Rotational levels of ¹²⁷I¹⁹F up to J = 80

For the ¹Σ⁺ state of ¹²⁷I¹⁹F, let ρ = r/(1.915 Å) > 0 be the scaled bond length and z = 1 − 1/ρ. At rotational quantum number J, in cm⁻¹,

H_J = 0.2782(−d²/dρ² + J(J + 1)/ρ²) + V, V = 345100z² − 495000z³ − 336000z⁴ − 1467000z⁵ + 17000000z⁶.

The constant B = 0.2782 belongs to the reduced mass 16.525 u. V was fitted to CCSD(T)/def2-TZVPP energies from 1.72 to 2.25 Å (rms error 3 cm⁻¹ about its unrounded minimum) and made to keep a single well outside that range; the rounded numbers define H_J.

Bound the lowest eigenvalue E(J) for J ≤ 80, and the rotational constant B₀ = 0.2782⟨1/ρ²⟩ of the J = 0 state. All claims are about this model, not about experiment.

Bounds, including the coefficients of linear ones, the range of B₀'s percentage change and any figure marked "at least", are rounded outwards (lower ones down, upper ones up). Gaps and percentages come from the printed numbers.

By Sturm's theorem V ≥ 243700(z − 0.00034)² − 0.1 for all z < 1. The right side is Kratzer's potential, 243700/ρ² − 487234.3/ρ + 243534.2. Its 1/ρ² term joins the centrifugal one, leaving a Coulomb problem at any J. With g = 243700/0.2782 = 875988.497 and n = ½ + √(g + (J + ½)²),

E(J) ≥ 243700·0.99966²·(1 − g/n²) − 0.1.

At J = 0, n = 936.442705 and E ≥ 259.9; at J = 80, n = 939.898077 and E ≥ 2045.3. The curve 243000z², also under V and with its own g = 873472.322, gives a lower bound β on the next level when n is raised by 1.

Trial functions ρ^p exp(−bρ) have rational moments. For J = 0 take p = 1112.1 and b = 1110, so that (2224.2 − k)⟨zᵏ⁺¹⟩ = (4.2 − 2k)⟨zᵏ⟩ + k⟨zᵏ⁻¹⟩ and ⟨z⟩ = 0.00189, ⟨z²⟩ = 0.000451671, ⟨z³⟩ = 1.74×10⁻⁶, ⟨z⁴⟩ = 6.09×10⁻⁷, ⟨z⁵⟩ = 2.09×10⁻⁹ and ⟨z⁶⟩ = 1.37×10⁻⁹. The kinetic energy is 0.2782·1110²/2223.2 = 154.179 and ⟨V⟩ = 155.872 − 0.861 − 0.204 − 0.003 + 0.023. The sum ε, rounded up below, is an upper bound, and with the variance σ² Temple's lower bound is ε − σ²/(β − ε).

J | Kratzer's bound | p | b | ε | σ² | β | Temple's bound
0 | 259.9 | 1112.1 | 1110 | 309.01 | 137 | 778.2 | 308.71
20 | 376.4 | 1112.5 | 1110 | 425.43 | 137 | 894.4 | 425.13
40 | 714.3 | 1108.56 | 1105 | 763.15 | 138 | 1231.4 | 762.84
60 | 1271.6 | 1105.4 | 1100 | 1320.84 | 139 | 1787.3 | 1320.53
80 | 2045.3 | 1100.9 | 1093 | 2096.32 | 140 | 2559 | 2096.01

At J = 80 the gap between the bounds, relative to the rotational energy 1787, is 2.9% with Kratzer's curve (200 ms) and 0.017% with Temple's (70 ms, given β). Mixing in the powers ρ^(p−2) to ρ^(p+2) gives [2096.23756, 2096.23777], or 1.2×10⁻⁵% (4 ms, given β, p and b), and with ρ^(p−4) to ρ^(p+4) the gap is 1.1×10⁻⁷% (7 ms). Those nine functions give 308.930309 ≤ E(0) ≤ 308.930310, 425.348937 ≤ E(20) ≤ 425.348939, 763.066471 ≤ E(40) ≤ 763.066472, 1320.761214 ≤ E(60) ≤ 1320.761215 and 2096.237738 ≤ E(80) ≤ 2096.237740.

H_J is linear in λ = J(J + 1), so E is a minimum of linear functions and concave in λ. It lies above the chord from λ = 0 to 6480, and below the line given by the J = 0 trial function, whose ⟨1/ρ²⟩ is 2220²/(2224.2·2223.2). For all 81 values of J at once,

308.93 + 0.275819λ ≤ E(J) ≤ 309.01 + 0.277275λ.

At J = 40 (λ = 1640) this reads 761.27316 ≤ E ≤ 763.741. The chord loses 1.8 there, against 49 for Kratzer's curve.

B₀ is the slope at λ = 0, so it lies between the slopes of the chords on either side. The operator is just as well defined for the unphysical λ = ±¼. Thirteen functions give E ≥ 308.860989156 at λ = −¼, E ≤ 308.930309620 at 0 and E ≥ 308.999630053 at ¼, so 0.27728173 ≤ B₀ ≤ 0.27728186. Zero-point motion thus changes the rotational constant of ¹²⁷I¹⁹F by −0.3301% to −0.3300%. Dunham's first-order estimate, with ω = 2√(0.2782·345100) and a₁ = −495000/345100 − 2, is B + 3B²(1 + a₁)/ω = 0.27728790, too high by at least 6.0×10⁻⁶.

Concavity also makes the rigid rotor E(0) + B₀λ an upper bound. Its certified excess, beside the usual centrifugal estimate (0.2782²/345100)λ², is:

J | excess | estimate
20 | [0.039696, 0.039755] | 0.039561
40 | [0.60587, 0.60609] | 0.60319
60 | [3.02022, 3.02071] | 3.0042
80 | [9.47817, 9.47903] | 9.4171

At J = 80 the estimate is too low by at least 0.061.

Gaps and ratios use the printed bounds unless stated. Intermediate decimals and uncertified values are each rounded from full precision.